First stop band for sound in a laminate of three layers

Longitudinal waves cross an infinite laminate of period 1, obeying −(p u′)′ = λ w u with λ = (2πν)². Its layers have thicknesses d = 0.5, 0.4 and 0.1, moduli p = 5, 1 and 20, and densities w = 12, 5 and 8. Bound the frequencies ν₁ and ν₂ at the edges of the first gap.

Bounds are rounded outwards (lower ones down, upper ones up). Percentages come from the printed numbers, and those after “at least” are rounded down.

The edges are the two lowest antiperiodic eigenvalues λⱼ = 1/xⱼ, and by Hadamard's theorem the period's transfer matrix has (2 + tr T)/4 = Π(1 − λxⱼ). A layer with r = d/p, m = wd and φ² = λrm multiplies (u, pu′) by [[cos φ, r sin φ/φ], [−λm sin φ/φ, cos φ]]. The running product T is a power series with exact rational coefficients, shown here cut short and rounded:

through layer | r | m | T₁₁ | T₁₂ | T₂₁ | T₂₂
1 | 0.1 | 6 | 1 − 0.3λ + 0.015λ² | 0.1 − 0.01λ | −6λ + 0.6λ² | 1 − 0.3λ + 0.015λ²
2 | 0.4 | 2 | 1 − 3.1λ + 0.72167λ² | 0.5 − 0.22333λ | −8λ + 3.8667λ² | 1 − 0.9λ + 0.20833λ²
3 | 0.005 | 0.8 | 1 − 3.142λ + 0.74723λ² | 0.505 − 0.22884λ | −8.8λ + 6.3632λ² | 1 − 1.302λ + 0.38907λ²

The full, unrounded product has
(2 + tr T)/4 ≈ 1 − 1.111 λ + 0.284074 λ² − 0.0289809 λ³ + 0.00157904 λ⁴ − 5.33959×10⁻⁵ λ⁵ + …

The xⱼ are the Green's operator's eigenvalues, all positive, and Newton's identities give its traces sₙ = Σ xⱼⁿ:
s₁ = Σr Σm/4 = 0.505×8.8/4 = 1.111
s₂ ≈ 1.111 s₁ − 0.284074 × 2 ≈ 0.666173
s₃ ≈ 1.111 s₂ − 0.284074 s₁ + 0.0289809 × 3 ≈ 0.511455
s₄ ≈ 1.111 s₃ − 0.284074 s₂ + 0.0289809 s₁ − 0.00157904 × 4 ≈ 0.404866
s₅ ≈ 1.111 s₄ − 0.284074 s₃ + 0.0289809 s₂ − 0.00157904 s₁ + 5.33959×10⁻⁵ × 5 ≈ 0.322334

Since x₁ ≤ s₁, ν₁ ≥ 0.150 (Lyapunov, Krein). The ratio sₙ/sₙ₋₁ bounds x₁ from below, being a weighted mean of the xⱼ. Likewise the roots of (s₃ − xs₂)(s₅ − xs₄) = (s₄ − xs₃)² are Ritz values, and bound x₁ and x₂ from below. From these s₂ to s₅, x² − 0.94275x + 0.11605 ≈ 0, so x₁ ≥ 0.79717 and x₂ ≥ 0.145. Each leaves less of s₅ for the other: x₁⁵ + x₂⁵ ≤ s₅, with x₂ ≤ x₁, gives x₁ ≤ 0.79735 and x₂ ≤ 0.211. The exact traces confirm all four. Without rounding, in terms of ν = 1/(2π√x), and ending at other traces, against a true gap of about 0.2138 (uncertified, from the roots of 2 + tr T):

last trace | ν₁ | ν₂ | share of the gap proved
1 | ≥ 0.150 | ≥ 0.213 | none
2 | [0.176, 0.206] | ≥ 0.213 | 3.27%
3 | [0.1779, 0.1817] | ≥ 0.255 | 34.3%
4 | [0.17820, 0.17857] | [0.298, 0.556] | 55.9%
5 | [0.178237, 0.178256] | [0.348, 0.418] | 79.4%
6 | [0.1782400, 0.1782411] | [0.376, 0.398] | 92.5%
7 | [0.1782402, 0.1782404] | [0.3872, 0.3935] | 97.7%
8 | [0.1782402, 0.1782403] | [0.3907, 0.3924] | 99.4%
9 | [0.1782402, 0.1782403] | [0.39166, 0.39213] | 99.8%

Nine traces take 15 ms and forbid 0.1782403 < ν < 0.39166, a band 75% as wide as its central frequency. By their upper bounds, the two edges supply at least 71% and 14% of s₁, and 99% and 0.87% of s₃. The travel time is Σ√(rm) ≈ 0.775 + 0.894 + 0.0632, so Bragg's condition gives ν ≈ 0.289, inside the gap.